Local-energy lower bounds in the S sector of charges −1, −1, +4 with masses 2, 1, 1

Particles 1, 2 and 3 have charges −1, −1, +4 and masses 2, 1, 1, and move in continuous space. With ħ = 1,
H = p₁²/4 + p₂²/2 + p₃²/2 − 4/r₁ − 4/r₂ + 1/r₁₂,
where r₁ and r₂ are measured from particle 3 and p₃ = −p₁ − p₂.
The S sector has L = 0 and even parity. Its continuum starts at E∞ = −16/3, the 1s energy of the pair (1, 3), whose reduced mass is 2/3. Bound the bottom E₁ of its spectrum from below without knowing any higher level, with gaps relative to the binding energy B = E∞ − E₁.

Bounds and the final range are rounded outwards (lower ends down, upper ends up). Gaps come from the printed numbers.

Barta's inequality. Take φ = exp(−S), which needn't be normalizable. Writing ψ = φf gives ⟨H⟩ = ∫ |φ|² Σᵢ|∇ᵢf|²/(2mᵢ) + ⟨Hφ/φ⟩, so E₁ is at least the infimum of the local energy Hφ/φ = V + Σᵢ(ΔᵢS − |∇ᵢS|²)/(2mᵢ). The poles of the potential V cancel if S's slope in each distance is exactly that pair's reduced mass times its attraction, here (2/3) × 4, 0.5 × 4 and −(2/3) × 1. That gives S₀ = (8/3)r₁ + 2r₂ − (2/3)r₁₂ and, with θᵢ the angle at particle i,
Hφ/φ = −29/3 + (8/9) cos θ₁ + (4/3) cos θ₂ − (16/3) cos θ₃.
This is least on a straight line, since a stationary triangle would need all three cosines' coefficients to share a strict sign. With particle 1, 2 or 3 in the middle it is −131/9, −139/9 or −19/9, so E₁ ≥ −139/9. Dropping the repulsion and p₃² gives −24, which is worse. From above, 126 Hylleraas terms give E₁ ≤ −8.4006, which sets the scale B ≈ 3.067.

Cubic corrections. Take S = S₀ + P/(ℓ² + r₁² + r₂²) with ℓ = 1, where the cubic P leaves those slopes unchanged wherever two particles meet. Hφ/φ is concave in P, so the best P solves a convex problem. Its terms were dropped one at a time, always the one least missed on a sample of triangles. The table admits them in the reverse order, and gives the best bound so far:
term added | E₁ ≥ | gap/B
r₁₂² | −139/9 | 2.3
r₁³ | −14.57 | 2.0
r₂³ | −12.49 | 1.3
r₂(r₁² − r₁₂²) | −11.95 | 1.2
[r₁r₂(r₁ + r₂ − r₁₂) + r₁₂(r₁² + r₂²)/2] | −11.86 | 1.1
r₁(r₂² − r₁₂²) | −11.71 | 1.1
r₁₂³ | −10.64 | 0.73
r₁² | −10.5 | 0.68
r₂² | −10.37 | 0.64
r₁₂(r₁² − r₂²) | −10.34 | 0.63
With all the terms, ℓ = 0.2 gives −11.77, ℓ = 0.4 gives −11.08 and ℓ = 3 gives −11.3.

Certificates. Clearing denominators turns Hφ/φ − E into a polynomial of degree 11, and its Bernstein coefficients are checked to be nonnegative on boxes of size and shape that cover all triangles, however large. With P's coefficients rounded, which can cost a little,
P = 1.2r₁₂² − 1.1r₁³ − 0.76r₂³ proves E₁ ≥ −12.54;
P = 1.1r₁₂² − 0.43r₁³ − 0.65r₂³ − 0.16r₁(r₂² − r₁₂²) − 0.33r₂(r₁² − r₁₂²) + 0.2[r₁r₂(r₁ + r₂ − r₁₂) + r₁₂(r₁² + r₂²)/2] proves E₁ ≥ −11.77;
P = 0.475r₁² + 0.25r₂² + 1.21r₁₂² − 1.28r₁³ − 1.09r₂³ − 0.625r₁₂³ − 0.844r₁(r₂² − r₁₂²) − 0.896r₂(r₁² − r₁₂²) + 1.15[r₁r₂(r₁ + r₂ − r₁₂) + r₁₂(r₁² + r₂²)/2] proves E₁ ≥ −10.38. On a few triangles, the local energy of S₀ compares as follows with that for the last P, whose three parts use the unrounded slopes:
r₁, r₂, r₁₂ | Hφ/φ for S₀ | S's three slopes | V | terms linear in S | quadratic term | Hφ/φ
0.3, 0.6, 0.6 | −9.6 | 2.68, 1.55, 0.559 | −18.33 | 18.77 | −10.02 | −9.58
0.3, 1.5, 1.8 | −2.1 | 2.78, 0.628, 0.788 | −15.44 | 14.85 | −6.50 | −7.09
0.6, 0.3, 0.3 | −15.4 | 2.25, 1.99, 0.0741 | −16.7 | 19.4 | −12.2 | −9.5
0.6, 0.9, 1.2 | −6.6 | 2.35, 1.15, 0.903 | −10.3 | 7.2 | −7.0 | −10.1
0.6, 3, 3 | −8.8 | 2.79, 0.586, 0.575 | −7.67 | 7.55 | −7.02 | −7.14
1.2, 1.5, 0.3 | −14.6 | 2.39, 1.35, −0.235 | −2.7 | 4.0 | −9.3 | −8.0
1.5, 0.6, 1.2 | −12.7 | 1.29, 2.00, 0.718 | −8.50 | 8.63 | −7.28 | −7.15
1.8, 2.4, 3 | −8.1 | 2.06, 0.960, 0.594 | −3.6 | 1.9 | −5.2 | −6.9

What holds the cubic bound down at ℓ = 1. The dual optimum (uncertified) is a distribution over the triangles where Hφ/φ is least. Each row merges nearby triangles and shows the heaviest:
weight | r₁, r₂, r₁₂
47% | 0.59, 0.68, 1.02
17% | 0.348, 0.348, ≈ 0 (flat)
15% | infinitely large, as 1.00 : 1.00 : ≈ 0 (flat)
12% | 0.114, 0.567, 0.453 (flat)
5% | 0.579, ≈ 0, 0.579 (flat)
3% | infinitely large, as 1.00 : ≈ 0 : 1.00 (flat)
1% | all others

Higher degrees. Take S = S₀ + P/(ℓ² + r₁² + r₂²)ⁿ, with P of degree 2n + 1 and ℓ from a coarse scan:
n | coefficients | ℓ | E₁ ≥ | gap/B | seconds
1 | 10 | 1 | −10.34 | 0.63 | 1
2 | 40 | 1 | −8.682 | 0.092 | 6
3 | 98 | 0.6 | −8.452 | 0.017 | 40
So −8.452 ≤ E₁ ≤ −8.4006. The binding energy lies between 3.0672 and 3.1187.